NO¹⁴⁺ at a bond length of 1, 4pπ state: a lower bound for an excited state, by cutting at its nodes

An electron moves around two fixed nuclei on the z axis: A, of charge 8, at z = −0.5, and B, of charge 7, at z = 0.5. Its distances are a from A and b from B. In atomic units, without the constant Coulomb energy between A and B,
  H = −∇²/2 + V, with V = −8/a − 7/b.
Use the prolate spheroidal coordinates λ = a + b and μ = a − b, and let p = λ² − μ², so that λ ≥ 1, −1 ≤ μ ≤ 1 and V = 2μ/p − 30λ/p. The eigenfunctions with angular momentum 1 about the axis can be taken to be (x + iy) times a function of λ times a function of μ. E is the energy of the one with two nodes in λ and no nodes in μ, named here by its united-atom limit. Numerically, E ≈ −5.09107 (computed). The task is to prove E ≥ −5.1 without a basis set.

With the factor x + iy taken out, 0.5p(H + 5.1) acts as the sum of
  L = −(λ² − 1)∂²/∂λ² − 4λ∂/∂λ + 2.55λ² − 15λ and
  M = −(1 − μ²)∂²/∂μ² + 4μ∂/∂μ + μ − 2.55μ².
Let F be L's eigenvalue with two nodes, and G be M's with no nodes. If −5.1 is replaced by a higher energy, F + G falls, because p > 0, and it vanishes at E. So the claim is that F + G ≥ 0. Numerically F ≈ 0.6463 and G ≈ −0.6070, so the two lower bounds can afford to lose 0.0393 between them.

To bound an eigenvalue with n nodes, cut the range at any n points. Vanishing there is n conditions, so by the min–max principle the eigenvalue is at least the lowest of the pieces' own lowest eigenvalues, for functions that vanish at the cuts. Nothing is lost if the cuts are at the true nodes. By Barta's inequality, a piece's lowest eigenvalue is at least the infimum of w = Lφ/φ, or Mφ/φ, for any smooth φ that is positive inside it. Take φ to be exp(−S) times a factor that vanishes at the cuts, with separate coefficients in S on each piece. Each round works on one variable, and first tries moving its cuts, if any are free to move. If there are none, or that wins back too little of the loss, it adds a term instead. The terms to try are drawn at random from a short list, with some constants sized from the computed mean of λ on its outermost piece. They are judged by the total over the pieces, since moving the cuts can share out a gain. Optimized values are only computed. The losses come from the printed numbers, as does the final percentage, which is rounded up.

A hydrogen-like 4p orbital with this energy has its radial nodes at r ≈ 0.433 and 1.13. At that distance from the axis in the midplane, λ = √(1 + 4r²), so first cut at λ = 1.3 and 2.5. With only λ in S, some piece has no bound (computed), so include ln(λ) too.
On 1 ≤ λ ≤ 1.3, with φ = (1.3 − λ) exp(−αλ − β ln(λ)),
  w = −β(λ² − 1)/λ² + 4β + (4α − 15)λ + 2.55λ² − 2β(λ² − 1)/(λ(1.3 − λ)) − 2α(λ² − 1)/(1.3 − λ) + 4λ/(1.3 − λ) − (β/λ + α)²(λ² − 1).
The best choice is α ≈ 4.61 and β ≈ −1.28, for which inf w ≈ 14.2.
On 1.3 ≤ λ ≤ 2.5, with φ = (2.5 − λ)(λ − 1.3) exp(−αλ − β ln(λ)),
  w = −β(λ² − 1)/λ² + 4β + (4α − 15)λ + 2.55λ² + 2β(3.8 − 2λ)(λ² − 1)/(λ(2.5 − λ)(λ − 1.3)) − (2 + 15.2λ − 10λ²)/((2.5 − λ)(λ − 1.3)) + 2α(3.8 − 2λ)(λ² − 1)/((2.5 − λ)(λ − 1.3)) − (β/λ + α)²(λ² − 1).
The best choice is α ≈ −0.383 and β ≈ 4.32, for which inf w ≈ −2.9.
On λ ≥ 2.5, with φ = (λ − 2.5) exp(−αλ − β ln(λ)),
  w = −β(λ² − 1)/λ² + 4β + (4α − 15)λ + 2.55λ² + 2β(λ² − 1)/(λ(λ − 2.5)) + 2α(λ² − 1)/(λ − 2.5) − 4λ/(λ − 2.5) − (β/λ + α)²(λ² − 1).
The best choice is α ≈ 1.586 and β ≈ −1.550, for which inf w ≈ −6.8.

μ needs no cut.
On −1 ≤ μ ≤ 1, with φ = exp(−αμ),
  w = −α²(1 − μ²) + (1 − 4α)μ − 2.55μ².
The best choice is α ≈ 0.250, for which inf w ≈ −2.55.

Round 1. The bounds lose 7.4 on F and 1.9 on G, so work on F. The lowest piece is λ ≥ 2.5. A piece's level rises as it shrinks, so adjust the cuts numerically, towards equal bounds. Rounded, the new cuts are at λ = 1.635 and 3.116, and inf w on the pieces is 0.34, 0.36 and 0.34.

Round 2. The bounds lose 0.31 on F and 1.9 on G, so work on G. The best S is about 0.25μ, for which w is −2.1, −0.7, −0.1, −0.5 and −1.7 at μ = −0.9, −0.5, 0, 0.4 and 0.8. Try another term in S:
  term | inf w
  ln(2 + μ) | −0.960
  μ³ | −2.550
  μ² | −0.652
  ln(2 − μ) | −0.784
  μ⁴ | −1.168
Keep μ², so that S = αμ + βμ².

Round 3. The bounds lose 0.31 on F and 0.045 on G, so work on F. An attempt to move the cuts gains little. The piece whose bound is furthest below its own computed level is λ ≥ 3.116, where the best S is about 1.5968λ − 2.16 ln(λ), for which w is 34.42, 1.44, 0.62, 4.41 and 13.21 at λ = 3.2, 3.8, 5, 7.9 and 13.8. Try another term in S:
  term | inf w on each piece
  λ² | 0.399, 0.379, 0.342
  1/(5 + λ) | 0.397, 0.381, 0.812
  ln(5 + λ) | 0.398, 0.380, 1.101
  λ³ | 0.401, 0.377, 0.342
On the unbounded piece, λ² or λ³ would send w to −∞, so neither is ever used there, and the last entry in such a row is just the old bound.
Keep ln(5 + λ), which has the highest total, so that S = αλ + β ln(λ) + γ ln(5 + λ).

Round 4. The bounds lose 0.27 on F and 0.045 on G, so work on F. The lowest piece is 1.635 ≤ λ ≤ 3.116. A piece's level rises as it shrinks, so adjust the cuts numerically, towards equal bounds. Rounded, the new cuts are at λ = 1.6247 and 3.0832, and inf w on the pieces is 0.617, 0.616 and 0.616.

Round 5. The bounds lose 0.030 on F and 0.045 on G, so work on G. The best S is about 0.301μ − 0.263μ², for which w is −0.392, −0.643, −0.617, −0.602 and −0.643 at μ = −0.9, −0.5, 0, 0.4 and 0.8. Try another term in S:
  term | inf w
  ln(2 − μ) | −0.6293
  μ³ | −0.6176
  1/(2 − μ) | −0.6331
Keep μ³, so that S = αμ + βμ² + γμ³.

Round 6. The bounds lose 0.030 on F and 0.011 on G, so work on F. An attempt to move the cuts gains little. The piece whose bound is furthest below its own computed level is λ ≥ 3.0832, where the best S is about 1.21373λ − 5.18 ln(λ) + 10 ln(5 + λ), for which w is 4.987, 0.623, 0.647, 2.461 and 40.457 at λ = 3.2, 3.8, 5, 7.9 and 13.7. Try another term in S:
  term | inf w on each piece
  ln(1 + λ) | 0.6203, 0.6200, 0.6588
  λ² | 0.6207, 0.6197, 0.6157
  λ³ | 0.6208, 0.6197, 0.6157
Keep ln(1 + λ), which has the highest total, so that S = αλ + β ln(λ) + γ ln(5 + λ) + δ ln(1 + λ).

Round 7. The bounds lose 0.026 on F and 0.011 on G, so work on F. The lowest piece is 1.6247 ≤ λ ≤ 3.0832. A piece's level rises as it shrinks, so adjust the cuts numerically, towards equal bounds. Rounded, the new cuts are at λ = 1.6241 and 3.0814, and inf w on the pieces is 0.6332, 0.6316 and 0.6323.

The bounds are now about 0.6316 and −0.6176, whose sum is safely positive. So it is enough to prove F ≥ 0.625 and G ≥ −0.625. On each piece, try subsets of the terms, and keep the fewest that leave room for rounding. Round their coefficients one at a time, optimizing the rest again. With these rounded coefficients, each piece's inequality is one for a polynomial on an interval, and is proved by Bernstein subdivision:
  1 ≤ λ ≤ 1.6241: φ = (1.6241 − λ) exp(−S) with S = 7.172λ − 42 ln(5 + λ) + 3 ln(1 + λ) gives w ≥ 0.625
  1.6241 ≤ λ ≤ 3.0814: φ = (3.0814 − λ)(λ − 1.6241) exp(−S) with S = 1.5576λ + 0.8 ln(5 + λ) − ln(1 + λ) gives w ≥ 0.625
  λ ≥ 3.0814: φ = (λ − 3.0814) exp(−S) with S = 1.596λ − 13.29 ln(λ) − 7.6 ln(5 + λ) + 18 ln(1 + λ) gives w ≥ 0.625
  −1 ≤ μ ≤ 1: φ = exp(−S) with S = 0.3μ − 0.26μ² − 0.02μ³ gives w ≥ −0.625
Hence F + G ≥ 0, and E ≥ −5.1, which is within 0.18% of the computed E.